Ground state of 5 logarithmic charges on the half-line x > −4 beside 2 fixed charges

5 classical unit charges move on the half-line x > −4, with the pair energy −ln|x − x′|. Each also has the energy U(x) = x − 3 ln|x + 4| − (1/2) ln|x|, from a uniform field, a charge 3 fixed at −4 and a charge 1/2 fixed at 0. Find the lowest energy E₀, and how many charges lie on each side of 0.

Bounds, including the cost of any other n, are rounded outwards (lower ones down, upper ones up). Gaps come from the printed bounds.

With the order fixed, and the number n of charges left of 0, every term is convex, so the energy lies above its tangent plane and a stationary point is that sector's minimum. Following Stieltjes, let y = Π(x − x_i). The force on x_i from the other mobile charges is y″/(2y′), and must equal U′ = 1 − 3/(x + 4) − (1/2)/x. So (x² + 4x)y″ + (−2x² − x + 4)y′ vanishes at all 5 zeros of y, and is a multiple of y. The leading power fixes the factor as −10x + λ, with λ still free.

Moving −10xy to the left leaves a tridiagonal eigenvalue problem for λ:
1 ↦ 10x
x ↦ 8x² − x + 4
x² ↦ 6x³ + 16x
x³ ↦ 4x⁴ + 3x³ + 36x²
x⁴ ↦ 2x⁵ + 8x⁴ + 64x³
x⁵ ↦ 15x⁵ + 100x⁴
The leading minors of λ minus this matrix, by the three-term recursion, are
λ
λ² + λ − 40
λ³ + λ² − 168λ
λ⁴ − 2λ³ − 387λ² + 288λ + 8640
λ⁵ − 10λ⁴ − 627λ³ + 3128λ² + 49344λ − 69120
λ⁶ − 25λ⁵ − 677λ⁴ + 12933λ³ + 79824λ² − 866880λ − 691200

The last has 6 real roots. Each gives a y with a different n, as isolating its zeros in interval arithmetic shows, so every sector is covered. Σx and E use the unrounded zeros.
λ | Σx | zeros | n | E, at least
−21.821 | 18.41 | 0.25, 1.24, 2.893, 5.27, 8.758 | 0 | −25.3848
−9.892 | 12.446 | −2.496, 0.491, 2.066, 4.443, 7.943 | 1 | −29.3999
−0.752 | 7.876 | −2.785, −1.517, 1.255, 3.691, 7.232 | 2 | −30.854356
7.322 | 3.839 | −2.948, −1.912, −0.68, 2.867, 6.512 | 3 | −30.3928
18.225 | −1.613 | −3.103, −2.245, −1.246, −0.315, 5.295 | 4 | −27.7791
31.917 | −8.458 | −3.237, −2.519, −1.685, −0.834, −0.182 | 5 | −22.2953
Each sector attains its E, so −30.854356 ≤ E₀ ≤ −30.854355, with n = 2. Any other n costs at least 0.46 more. For n = 2, y ≈ x⁵ − 7.876x⁴ − 7.768x³ + 88.87x² + 26.60x − 141.5.

Cluster bounds, for comparison. Averaging over all subsets of m charges, E is 20/(m(m − 1)) times the mean energy of a subset in the weaker field tU, with t = (m − 1)/4. The same equation gives a subset's minimum. The last column is the gap per pair, relative to the unit coupling.
m | t | best positions | minimum | factor | lower bound | gap
2 | 1/4 | −2.31, 4.856 | −3.66440 | 10 | −36.644 | 58%
3 | 1/2 | −2.455, 1.453, 6.378 | −9.93531 | 10/3 | −33.118 | 23%
4 | 3/4 | −2.776, −1.235, 2.339, 6.495 | −19.08768 | 5/3 | −31.813 | 9.6%